Testing the pair occupations of four fermion modes

Let pᵢ = ⟨nᵢ⟩ and pᵢⱼ = ⟨nᵢnⱼ⟩, in percent. Does any state, with any mixture of particle numbers, have these values?
  (a) p₁ = 54, p₂ = 40, p₃ = 72, p₄ = 38, p₁₂ = 20, p₁₃ = 40, p₁₄ = 24, p₂₃ = 26, p₂₄ = 6, p₃₄ = 24
  (b) p₁ = 58, p₂ = 64, p₃ = 58, p₄ = 66, p₁₂ = 32, p₁₃ = 22, p₁₄ = 36, p₂₃ = 34, p₂₄ = 34, p₃₄ = 30
  (c) p₁ = 70, p₂ = 45, p₃ = 30, p₄ = 40, p₁₂ = 20, p₁₃ = 30, p₁₄ = 30, p₂₃ = 20, p₂₄ = 10, p₃₄ = 10
  (d) p₁ = 60, p₂ = 30, p₃ = 80, p₄ = 15, p₁₂ = 25, p₁₃ = 45, p₁₄ = 10, p₂₃ = 15, p₂₄ = 5, p₃₄ = 10

(a) A two-body density matrix must obey the N-representability conditions D, G and Q. Their diagonal parts say that a pair's four outcomes have nonnegative probabilities, pᵢⱼ, pᵢ − pᵢⱼ, pⱼ − pᵢⱼ and 100 − pᵢ − pⱼ + pᵢⱼ:
modes | both | first only | second only | neither
1 2 | 20 | 34 | 20 | 26
1 3 | 40 | 14 | 32 | 14
1 4 | 24 | 30 | 14 | 32
2 3 | 26 | 14 | 46 | 14
2 4 | 6 | 34 | 32 | 28
3 4 | 24 | 48 | 14 | 14
For three modes, the unknown ⟨nᵢnⱼnₖ⟩ cancels between opposite outcomes. All three agree with probability 100 − pᵢ − pⱼ − pₖ + pᵢⱼ + pᵢₖ + pⱼₖ (the T1 condition), and i alone differs with pᵢ − pᵢⱼ − pᵢₖ + pⱼₖ (T2):
modes | agree | each alone differs
1 2 3 | 20 | 20, 34, 26
1 2 4 | 18 | 16, 38, 28
1 3 4 | 24 | 14, 32, 30
2 3 4 | 6 | 32, 28, 34

All pass, and a mixture of occupations has these values: 14% 0001, 12% 0010, 20% 0110, 16% 1010, 18% 1011, 14% 1100, 6% 1111.

(b) For pairs:
modes | both | first only | second only | neither
1 2 | 32 | 26 | 32 | 10
1 3 | 22 | 36 | 36 | 6
1 4 | 36 | 22 | 30 | 12
2 3 | 34 | 30 | 24 | 12
2 4 | 34 | 30 | 32 | 4
3 4 | 30 | 28 | 36 | 6
For triples:
modes | agree | each alone differs
1 2 3 | 8 | 38, 20, 34
1 2 4 | 14 | 24, 34, 28
1 3 4 | 6 | 30, 42, 22
2 3 4 | 10 | 26, 28, 36

All pass. But X = n₁ + n₂ + n₃ + n₄ − 2 is a whole number, so X(X − 1)/2 ≥ 0. As n² = n, its mean in percent would be
  300 − 2p₁ − 2p₂ − 2p₃ − 2p₄ + p₁₂ + p₁₃ + p₁₄ + p₂₃ + p₂₄ + p₃₄ = 300 − 116 − 128 − 116 − 132 + 32 + 22 + 36 + 34 + 34 + 30 = −4,
so no state has these values.

(c) For pairs:
modes | both | first only | second only | neither
1 2 | 20 | 50 | 25 | 5
1 3 | 30 | 40 | 0 | 30
1 4 | 30 | 40 | 10 | 20
2 3 | 20 | 25 | 10 | 45
2 4 | 10 | 35 | 30 | 25
3 4 | 10 | 20 | 30 | 40
For triples:
modes | agree | each alone differs
1 2 3 | 25 | 40, 35, 0
1 2 4 | 5 | 30, 45, 20
1 3 4 | 30 | 20, 20, 30
2 3 4 | 25 | 25, 10, 40

All pass, and a mixture of occupations has these values: 5% 0000, 15% 0100, 10% 0101, 20% 1000, 20% 1001, 10% 1011, 20% 1110.

(d) For pairs:
modes | both | first only | second only | neither
1 2 | 25 | 35 | 5 | 35
1 3 | 45 | 15 | 35 | 5
1 4 | 10 | 50 | 5 | 35
2 3 | 15 | 15 | 65 | 5
2 4 | 5 | 25 | 10 | 60
3 4 | 10 | 70 | 5 | 15
For triples:
modes | agree | each alone differs
1 2 3 | 15 | 5, 35, 45
1 2 4 | 35 | 30, 10, 25
1 3 4 | 10 | 15, 35, 40
2 3 4 | 5 | 20, 60, 15

All pass, and a mixture of occupations has these values: 35% 0010, 5% 0101, 5% 1000, 20% 1010, 10% 1011, 10% 1100, 15% 1110.